Squares of spin sums for a Heisenberg magnet on a pentagon

Site i has spin sᵢ and spin vector Sᵢ (ħ = 1). Enclose the lowest eigenvalue E₀ of
  (a) H = 3S₁·S₂ + 3S₁·S₅ + S₂·S₃ + S₃·S₄ + 3S₄·S₅, with all spins 5/2
  (b) H = 2S₁·S₂ + 3S₁·S₅ + 2S₂·S₃ + 3S₃·S₄ + 3S₄·S₅, with all spins 2

Bounds are rounded outwards (lower ones down, upper ones up). Percentages come from the rounded numbers as printed, and those for product states are rounded up.

(a) Each Sᵢ² is a number, so any diagonal may be added to the matrix of couplings. The diagonal (6, 3, 1, 3, 6) makes it positive semidefinite:
  2H + 6S₁² + 3S₂² + S₃² + 3S₄² + 6S₅² = (S₂ + S₃ + S₄)² + (3/2)(2S₁ + S₂ + S₅)² + (1/2)(S₂ − 2S₄ − 3S₅)².
So E₀ ≥ −[6·(35/4) + 3·(35/4) + 35/4 + 3·(35/4) + 6·(35/4)]/2 = −665/8 = −83.125. Not every square can vanish:
  (S₂ + S₃ + S₄)² ≥ 3/4, as its spin is at least 1/2.
  (2S₁ + S₂ + S₅)² ≥ 5. With A = S₁ and B = S₂ + S₅ it equals 2(A + B)² + 2A² − B², which is least when A + B, A and B have the spins 3/2, 5/2 and 4.
This adds [3/4 + (3/2)·5]/2, and E₀ ≥ −79.

For an upper bound, take coherent spins in a plane, with sites 1 to 5 at 0°, 180°, 60°, 300°, 150°. Each bond gives its coupling times sᵢsⱼ times a cosine. Leaving out any zeros, ⟨H⟩ = (75/4)·(−1) + (75/4)·(−√3/2) + (25/4)·(−1/2) + (25/4)·(−1/2) + (75/4)·(−√3/2) = −25 − 75√3/4 ≤ −57.4759. For classical vectors of lengths sᵢ the same identity gives H ≥ −475/8, so no product state is more than 3.4% deeper.

To do better, take the state with
  S₂ + S₅ (spin 5) and S₁ + S₄ (spin 5) coupled to spin 0, with scalar product −30
  S₃ᶻ = 5/2
In a group of sites at its largest spin p, Sᵢ acts as sᵢ/p times the group's spin, and an inner bond gives sᵢsⱼ. A bond between separate factors of the state gives ⟨Sᵢᶻ⟩⟨Sⱼᶻ⟩. This gives ⟨H⟩ = 3·(−15/2) + 3·(−15/2) + 3·(−15/2) = −135/2 = −67.5.

Hence −79 ≤ E₀ ≤ −67.5, a gap of 17% of the trial energy's depth below the spectrum's mean (at 0). Numerically (uncertified) E₀ ≈ −71.9317, so the lower bound has 61% of the slack.

(b) The diagonal (9/2, 5/2, 9/2, 5, 5) makes the couplings positive semidefinite:
  2H + (9/2)S₁² + (5/2)S₂² + (9/2)S₃² + 5S₄² + 5S₅² = (1/10)(4S₁ + 5S₂ + 4S₃)² + (1/5)(3S₃ + 5S₄ + 3S₅)² + (1/110)(−16S₁ + 11S₃ − 18S₅)² + (7/110)(3S₁ + 2S₅)².
So E₀ ≥ −[(9/2)·6 + (5/2)·6 + (9/2)·6 + 5·6 + 5·6]/2 = −129/2 = −64.5. Also
  (4S₁ + 5S₂ + 4S₃)² ≥ 6. With A = S₁ + S₃ and B = S₂ it equals 20(A + B)² − 4A² + 5B², which is least when the spins are 0, 2 and 2.
  (3S₃ + 5S₄ + 3S₅)² ≥ 18. With A = S₃ + S₅ and B = S₄ it equals 15(A + B)² − 6A² + 10B², which is least when the spins are 1, 3 and 2.
  (3S₁ + 2S₅)² ≥ 6. With A = S₁ and B = S₅ it equals 6(A + B)² + 3A² − 2B², which is least when the spins are 0, 2 and 2.
This adds [(1/10)·6 + (1/5)·18 + (7/110)·6]/2, and E₀ ≥ −6843/110 ≥ −62.2091.

For an upper bound, take coherent spins in a plane, with sites 1 to 5 at 0°, 240°, 90°, 300°, 150°. Then ⟨H⟩ = 8·(−1/2) + 12·(−√3/2) + 8·(−√3/2) + 12·(−√3/2) + 12·(−√3/2) = −4 − 22√3 ≤ −42.1051. For classical vectors the same identity gives H ≥ −43, so no product state is more than 2.2% deeper.

To do better, take the state with
  S₃ + S₅ (spin 4) and S₁ + S₄ (spin 4) coupled to spin 0, with scalar product −20
  S₂ᶻ = 2
This gives ⟨H⟩ = 3·(−5) + 3·(−5) + 3·(−5) = −45.

Hence −62.2091 ≤ E₀ ≤ −45, a gap of 38% of the trial energy's depth below the spectrum's mean (at 0). Numerically E₀ ≈ −55.2046, so the upper bound has 59% of the slack.